Grand potential of free fermions on the stacked kagome lattice with two types of bond at T = 1/2

The infinite stacked kagome lattice has sites A, B and C in each cell (r₁,r₂,r₃). With a bare letter meaning cell 0, the bonds of type 1 are the translates of A–B, A–B(−1,0,0), A–C, A–C(0,−1,0), B–C and B–C(1,−1,0); those of type 2 are the translates of A–A(0,0,1), B–B(0,0,1) and C–C(0,0,1). Spinless fermions hop with the one-particle matrix h, whose elements are −2 on type 1 and −1 on type 2, with site energies 2 on A and 0 on B, C measured from the chemical potential. With Boltzmann's constant 1, bound W = 1/3 − T ln 2 − Ω, where Ω is the grand potential per site.

Bounds are rounded outwards (lower ones down, upper ones up), and the gaps between them come from the printed numbers.

Over h's eigenvalues ε, Ω = ⟨ε⟩/2 − T⟨ln 2cosh(ε/2T)⟩. So W is the mean of g(x) = (1/2) ln cosh(√x) over the spectrum of x = h². As a sum of T ln(1 + x/ν²) over Matsubara frequencies ν, g has derivatives of alternating sign. The absolute entries of h map the site weights (5, 4, 4) to (52, 44, 44), at most 11 times as much, so x ≤ 121.

Summing the squares in a row of hᵏ gives the diagonal of h²ᵏ.
At A, h²: 5×2² + 2×1² = 22; h⁴: 22² + 18×4² + 2×1² = 774; h⁶: 4×68² + 2×63² + 52² + 2×16² + 16×12² + 16×8² + 10×6² + 2×1² = 33340; h⁸: 774² + 8×248² + 8×208² + 2×184² + 2×124² + 4×64² + 8×48² + 40×32² + 16×24² + 20×16² + 10×8² + 2×1² = 1626438.
At B and C, h²: 4×2² + 2×1² = 18; h⁴: 18² + 18×4² + 2×1² = 614; h⁶: 2×68² + 2×60² + 2×51² + 5×16² + 20×12² + 18×8² + 8×6² + 2×1² = 27252; h⁸: 614² + 4×248² + 2×240² + 2×224² + 4×216² + 4×208² + 2×192² + 2×100² + 12×64² + 10×48² + 40×32² + 20×24² + 18×16² + 8×8² + 2×1² = 1421766.

For k = 0, 1, …, the moments mₖ = ⟨xᵏ⟩ begin 1, 58/3, 2002/3, 87844/3, 1489990, 253274188/3, 15596415316/3, 341682051672. The means of (121 − x)xᵏ begin 305/3, 1672, 51466, 6159154/3, 287592182/3, 5016587144.

A Gauss, Radau or Lobatto rule replaces the spectrum by a few weighted nodes with the same moments up to order K, fixing none, one or both ends of x's range as nodes. The others are the roots of a polynomial that is orthogonal under the weight which vanishes at those ends. The rule integrates a Hermite interpolant of g, whose remainder has one sign, so rules with a node at 0 give lower bounds and the others upper bounds.
K = 1: Lobatto gives (305/363) g(0) + (58/363) g(121), so W ≥ 0.823.
   Gauss gives g(58/3), so W ≤ 1.852.
K = 2: Radau gives 0.4399 g(0) + 0.5601 g(1001/29), so W ≥ 1.451.
   Radau gives 0.97238 g(5016/305) + 0.02762 g(121) ≈ 1.6348 + 0.1423, so W ≤ 1.778.
K = 3: Lobatto gives 0.3913 g(0) + 0.6021 g(30.78) + 0.006617 g(121) ≈ 0 + 1.4615 + 0.0341, so W ≥ 1.495.
   Gauss, from the roots of 1321x² − 73708x + 543474, gives 0.7236 g(8.743) + 0.27642 g(47.054) ≈ 0.8200 + 0.8523, so W ≤ 1.673.
K = 4: Radau, from the roots of 271737x² − 20848643x + 308077901, gives 0.2803 g(0) + 0.58501 g(19.980) + 0.134727 g(56.7437) ≈ 0 + 1.1048 + 0.4607, so W ≥ 1.565.
   Radau, from the roots of x² − 50.343x + 321.71, gives 0.6692 g(7.511) + 0.32901 g(42.832) + 0.001775 g(121) ≈ 0.6865 + 0.9626 + 0.0091, so W ≤ 1.659.

Gaps are relative to the last row's midpoint, W ≈ 1.61, and some odd K are skipped.
K | W ≥ | W ≤ | gap/W
5 | 1.577 | 1.636 | 3.7%
6 | 1.596 | 1.632 | 2.2%
7 | 1.600 | 1.623 | 1.4%
8 | 1.606 | 1.621 | 0.93%
10 | 1.6102 | 1.6162 | 0.37%
12 | 1.6118 | 1.6144 | 0.16%
14 | 1.6124 | 1.6137 | 0.081%
These rules and 14 exact moments took 0.4 s. The high-temperature series begins 29/6 − 1001/36 + 43922/135 − 2532983/504 ≈ −4723, with growing terms. At K = 8, knowing only x ≤ 242 gives W ≤ 1.622, and having no ceiling W ≤ 1.623, which multiply the gap by 1.1 and 1.1.

Now reverse the hopping's sign on the bonds A–B and B–C(1,−1,0) and their translates.
At A, h²: 5×2² + 2×1² = 22; h⁴: 22² + 4×8² + 18×4² + 2×1² = 1030; h⁶: 116² + 4×84² + 2×63² + 4×32² + 12×24² + 2×16² + 16×12² + 12×8² + 10×6² + 2×1² = 64572.
At B and C, h²: 4×2² + 2×1² = 18; h⁴: 18² + 2×8² + 18×4² + 2×1² = 742; h⁶: 2×84² + 2×76² + 2×51² + 48² + 10×24² + 4×16² + 20×12² + 12×8² + 8×6² + 2×1² = 43892.
The moments become 1, 58/3, 838, 152356/3, 11107538/3, 903657548/3, …, first differing at m₂. With the same K for both models, it takes K = 5 to prove that this raises Ω, by W ≤ 1.570 against the old bound, W ≥ 1.577.